A Delsarte–Yudin test of the axes through an eigenspace embedding of the Gosset graph as a ground state of 1/r⁴ on ℝP²⁰

N = 28 undirected axes in ℝ²¹ act as classical particles. Two at an angle θ have the distance r = sin θ. The energy E sums 1/r⁴ over all 378 pairs, and E₀ is its minimum. The candidate is the axes through the vertices of the Gosset graph, which is distance-regular with intersection array {27, 10, 1; 1, 10, 27}, projected on the eigenspace −3 of its adjacency matrix and normalized.

Bounds are rounded outwards (lower ones down, upper ones up).

A vertex has 27, 27, 1 others at graph distances 1, 2, 3. The eigenvalue equation for the inner products t_i at distance i reads 27t₁ = −3, 1 + 16t₁ + 10t₂ = −3t₁, 10t₁ + 16t₂ + t₃ = −3t₂, so they are −1/9, 1/9, −1. Their squares sum to 8/3 over all vertices, which confirms the dimension 56/(8/3) = 21. Opposite points share an axis, so the counts at ± each inner product are added and halved.

With t = cos²θ, a pair has f(t) = 1/(1 − t)². The zonal polynomials of ℝP²⁰ are P₁ = (21t − 1)/20, P₂ = (575t² − 138t + 3)/440, P₃ = (1305t³ − 675t² + 75t − 1)/704, … Decimals are calculated from unrounded values, and then rounded.
t | partners n | f | P₁ | P₂ | P₃
1/81 | 27 | 6561/6400 | −1/27 | 227/72171 | −161/649539
So E/N = ½ Σ n f = 177147/12800. The candidate's structure factors S_k = 1 + Σ n P_k are S₁ = 0, S₂ = 2900/2673, S₃ = 23896/24057, so it's a 1-design. Any configuration's S_k are sums of squares, and for h = Σ c_k P_k,
2E/N = 28c₀ − h(1) + Σ n (f − h) + Σ_(k≥1) c_k S_k.
A bound needs h ≤ f and c₁, c₂, … ≥ 0.

Equality needs h to touch f at the candidate's value of t, tangentially. That takes degree 1, which the design's strength covers. At t = 1/81, f = 6561/6400 and f′ = 531441/256000, so the tangent is h = 19683/17920 + (177147/89600) P₁. The slack f − h = (6561/256000)(t − 1/81)²(121 − 81t)/(1 − t)² is nonnegative on [0, 1).

Hence E₀/N ≥ (28c₀ − h(1))/2 = (28 × 19683/17920 − 19683/6400)/2. Both slack sums vanish exactly on the candidate, so it is a ground state, and 13.83960 ≤ E₀/N ≤ 13.83961. Newton's products have no negative coefficient on P₁, P₂, …, so the proof works for every f with nonnegative derivatives: the candidate is universally optimal in Cohn and Kumar's sense.